Two strictly correlated electrons in a triple dot

In the continuous plane, the density ρ is a sum of normalized Gaussians ∝ exp(−a|r − R|²) with centres R on the z axis: weight 0.7 with a = 1 at z = 0, weight 0.6 with a = 1 at z = 2.5 and weight 0.7 with a = 4 at z = 6.5. At distance d the two electrons repel with 1/d. V is the least mean repulsion of any plan, a joint distribution of their positions with density ρ.

Bounds on V are rounded outwards (lower ones down, upper ones up). Percentages come from the printed numbers.

Let s be the distance from the z axis. Each electron has ⟨z⟩ = 3.025, a variance of 7.88 in z, and ⟨s²⟩ = 0.369. The mean d² is at most about 4(7.88 + 0.369), which would need a fixed centre of mass. As 1/d is falling and convex in d², V ≥ 0.1740, which misses by 14% of V (in percentages, the best upper bound below stands for V). Independent electrons would repel by 0.759 (uncertified).

Putting them on opposite sides of the axis keeps ρ and maximizes d² = (z − z′)² + (s + s′)², which leaves a transport problem in the half-plane of (z, s). On a mesh, a plan that pairs cells gives an upper bound. A bilinear Kantorovich potential with u(r) + u(r′) ≤ 1/d everywhere gives V ≥ ∫ρu. Both allow for the curvature of 1/d, at most 2/d³, inside the cells, and for the density beyond the mesh.
cells | V ≥ | V ≤ | gap/V | time
18×6 | 0.1941 | 0.2049 | 5.3% | 0.2 s
30×10 | 0.20134 | 0.20368 | 1.2% | 0.5 s
48×16 | 0.20260 | 0.20338 | 0.38% | 5 s
72×24 | 0.20292 | 0.20326 | 0.17% | 61 s
108×36 | 0.203045 | 0.203198 | 0.075% | 640 s

Moving the dots, with their shapes fixed (72×24 cells):
centres | V ≥ | V ≤
0, 0.625, 1.625 | 0.5122 | 0.5139
0, 1.25, 3.25 | 0.3416 | 0.3424
0, 3.75, 9.75 | 0.1450 | 0.1453

The rest is uncertified, from the finest mesh. For an electron at a given z, the table has the density per unit length, the mean number to its left, its partner's mean position and distance, u on and off the axis, and half the Hartree potential on the axis, which an independent partner would give. Only the potentials' slopes are comparable.
z | per length | number to the left | partner's z | distance | u, s = 0 | u, s = 0.5 | ½v_H
−1 | 0.15 | 0.06 | 2.8 | 4.0 | 0.068 | 0.065 | 0.53
0 | 0.40 | 0.35 | 5.6 | 5.8 | 0.117 | 0.116 | 0.80
1 | 0.18 | 0.66 | 6.4 | 5.5 | 0.145 | 0.144 | 0.70
2 | 0.27 | 0.84 | 6.6 | 4.8 | 0.183 | 0.181 | 0.74
3 | 0.26 | 1.16 | −0.6 | 3.9 | 0.182 | 0.177 | 0.69
4 | 0.04 | 1.29 | −0.3 | 4.5 | 0.121 | 0.118 | 0.46
5 | 0.0008 | 1.30 | −0.2 | 5.4 | 0.079 | 0.077 | 0.44
6 | 0.29 | 1.36 | −0.1 | 6.1 | 0.050 | 0.048 | 0.95
7 | 0.29 | 1.94 | 2.3 | 4.7 | 0.017 | 0.014 | 0.92

The plan has a correlation coefficient of −0.59 along the axis and −0.91 across it. Its mean d² is 26.39, against the limit of 33.0, and d has mean 5.068 and spread 0.84. With 1.30 electrons below z = 4.5, both lie on one side of it with probability 0.30; the least possible is 0.30, and independence gives 0.55.